Boundary terms in a cluster bound for the spinless t–V model on the Tasaki square lattice at n = 1/3

Spinless fermions move on an infinite two-dimensional lattice with sites A, B and C in each cell. Each cell's bonds, with the far end's cell offset in brackets, are of two types:
  α (base): A–A(1,0), A–A(0,1)
  β (teeth): A–B, A–C, B–A(1,0), C–A(0,1)
Coordination numbers are 8 for A, and 2 for B and C.

  H = Σ_bonds [−t T_ij + V n_i n_j],

with T_ij = c†_i c_j + h.c. and n_i = c†_i c_i. Here t = 1 and V = 2. There are n = 1/3 fermions per site, or 1 per cell, and e is the ground-state energy per site.

Take the cluster A00 B00 C00 A01 A10 A11, with sites numbered 1 to 6 in that order. Sites are named by position, so B10 is site B of cell (1,0). Which equalities between the means of equivalent operators raise its lower bound on e most, starting from equal weights?

Bounds are rounded outwards (lower ones down, upper ones up). Gaps and percentages come from the printed numbers.

Averaging a ground state over the lattice's symmetries keeps its energy and gives equivalent terms equal means. The equivalent sites are B ~ C. So if a cluster operator h has the same total coefficient, for each type of term, as one cell of H − μ Σ n_i, then 3e − μ = ⟨h⟩, which is at least the lowest level λ of h over all sectors of particle number. Each bound has its own best μ, and a cluster's means refer to a mixture of the lowest states of h with the right density. The cluster has the bonds α 14 15 46 56, β 12 13 25 34. Equal weights give
  h = −0.5(T_14 + T_15 + T_46 + T_56) − (T_12 + T_13 + T_25 + T_34) + (n_1 n_4 + n_1 n_5 + n_4 n_6 + n_5 n_6) + 2(n_1 n_2 + n_1 n_3 + n_2 n_5 + n_3 n_4) − μ[0.25(n_1 + n_4 + n_5 + n_6) + (n_2 + n_3)],
and e ≥ −0.9124 at μ ≈ −0.81. The largest sector has 20 states. Some of the means that should agree are (uncertified)
  T_14 0.410, T_46 0.203;
  n_1 n_4 0.070, n_4 n_6 0.012;
  T_12 0.349, T_25 0.849;
  n_1 n_2 0.026, n_2 n_5 0.001;
  n_1 0.192, n_4 0.547, n_6 0.047.

Upper bounds come from trial states. Uncorrelated sites, filled at random, have energy 4/9. A Hartree–Fock state in a tripled cell (densities that differ by up to 0.48 on equivalent sites) gives e ≤ −0.4278. Separate strips holding 8/9 of the bonds, in matrix-product states of bond dimension 50, give e ≤ −0.4130. A gap is the distance from a lower bound to −0.4278, relative to the energy 4/9 + 0.4278 ≈ 0.8722 gained over the uncorrelated sites.

If operators F and G are equivalent in the lattice, a multiple of F − G may be added to h, and the best one forces ⟨F⟩ = ⟨G⟩. Below, operators are averaged over the permutations generated by (2 3)(4 5). For the five types of operator whose means disagree most, among simple ones on up to three orbitals, imposing just the most violated relation gives
  T_25 − T_12, with mean 0.500: e ≥ −0.8325;
  n_4 − n_6, with mean 0.500: e ≥ −0.8581;
  n_4 T_25 − n_6 T_12, with mean 0.454: e ≥ −0.8467;
  T_16 − T_45, with mean 0.397: e ≥ −0.8691;
  n_4 T_15 − n_1 T_46, with mean 0.280: e ≥ −0.8491.
Each step below makes such trials and keeps the best, reoptimizing all coefficients. An arrow is a translation, and ~ another symmetry.
step | F | G | their sites | ⟨F⟩, ⟨G⟩ before | both after | lower bound | its rise as a share of the starting gap
1 | T_25 | T_12 | B00 A10 ~ A00 B00 | 0.849, 0.349 | 0.540 | −0.8325 | 16%
2 | n_4 T_15 | n_4 T_56 | A01 A00 A10 ~ A01 A10 A11 | 0.130, 0.036 | 0.075 | −0.8110 | 4.4%
3 | n_1 n_6 | n_4 n_5 | A00 A11 ~ A01 A10 | 0.199, 0.087 | 0.105 | −0.7964 | 3.0%
4 | n_4 T_12 | n_6 T_25 | A01 A00 B00 ~ A11 B00 A10 | 0.131, 0.078 | 0.108 | −0.7921 | 0.9%
5 | n_6 | n_4 | A11 → A01 | 0.338, 0.264 | 0.227 | −0.7885 | 0.7%
6 | n_1 | n_4 | A00 → A01 | 0.313, 0.227 | 0.282 | −0.7776 | 2.2%
7 | n_4 T_35 | n_1 T_26 | A01 C00 A10 ~ A00 B00 A11 | 0.010, −0.007 | −0.0005 | −0.7765 | 0.2%
8 | n_2 T_45 | n_2 T_16 | B00 A01 A10 ~ B00 A00 A11 | 0.024, 0.009 | 0.014 | −0.7745 | 0.4%
9 | T_45 | T_16 | A01 A10 ~ A00 A11 | 0.071, 0.035 | 0.047 | −0.7740 | 0.1%

At step 2 the largest mismatch, 0.096 between n_4 T_12 and n_6 T_25, would have gained 0.0094, against 0.0215 for the one kept. Steps 2, 3, 4, 7, 8 and 9 bring in operators that h did not contain. Rounded to three decimals, the final certificate, at μ = 0.103, adds to h
  1.577(T_25 − T_12) + 0.22(n_4 T_15 − n_4 T_56) − 0.742(n_1 n_6 − n_4 n_5) + 1.461(n_4 T_12 − n_6 T_25) + 0.972(n_6 − n_4) + 1.059(n_1 − n_4) + 1.394(n_4 T_35 − n_1 T_26) + 0.55(n_2 T_45 − n_2 T_16) + 0.088(T_45 − T_16).
With 0, 1, 2, … fermions the lowest levels are about 0.00, −2.425, −2.425, −2.424, 0.26, 4.62, 11.69. The proved minimum gives e ≥ [−2.4251 + 0.103]/3 ≥ −0.7741. A separate certificate, not shown, has less rounded coefficients, and its own minimum over all particle numbers gives −0.7740.

Optimizing the weights of H's terms imposes 6 relations and gives −0.7878. Whole families add to that:
family | more relations | lower bound | share of that gap closed
+ n_k T_ij | 13 | −0.7719 | 4.4%
+ n_i n_j | 2 | −0.7800 | 2.2%
+ T_ij | 2 | −0.7845 | 0.9%
+ n_k n_i n_j | 4 | −0.7846 | 0.9%
+ the families on up to two orbitals together | 4 | −0.7795 | 2.3%
+ the families on up to three orbitals together | 21 | −0.7695 | 5.1%
The single families' largest mismatches at the optimized weights are n_4 T_12 0.143 against n_6 T_25 0.105; n_2 n_4 0.125 against n_2 n_6 0.081; T_16 0.050 against T_45 0.007; n_4 n_5 n_6 0.009 against n_1 n_4 n_5 0.001.
The last row took 0.2 s from a warm start, and the nine chosen relations reach 97% of its gain over their starting point.

The gap 0.3417 of the best bound splits among the terms of H by the difference of their uncertified means:
term | coefficient per site | mean in the bound | in the best trial state | part of the gap
T_ij on α bonds | −2/3 | 0.302 | 0.146 | 0.104
n_i n_j on α bonds | 4/3 | 0.0468 | 0.0466 | −0.0003
T_ij on β bonds | −4/3 | 0.518 | 0.384 | 0.179
n_i n_j on β bonds | 8/3 | 0.023 | 0.045 | 0.059

Result: −0.7695 ≤ e ≤ −0.4278, a gap of 39%. The lower bound comes from adding the families on up to three orbitals together, by a separate certificate that is not shown.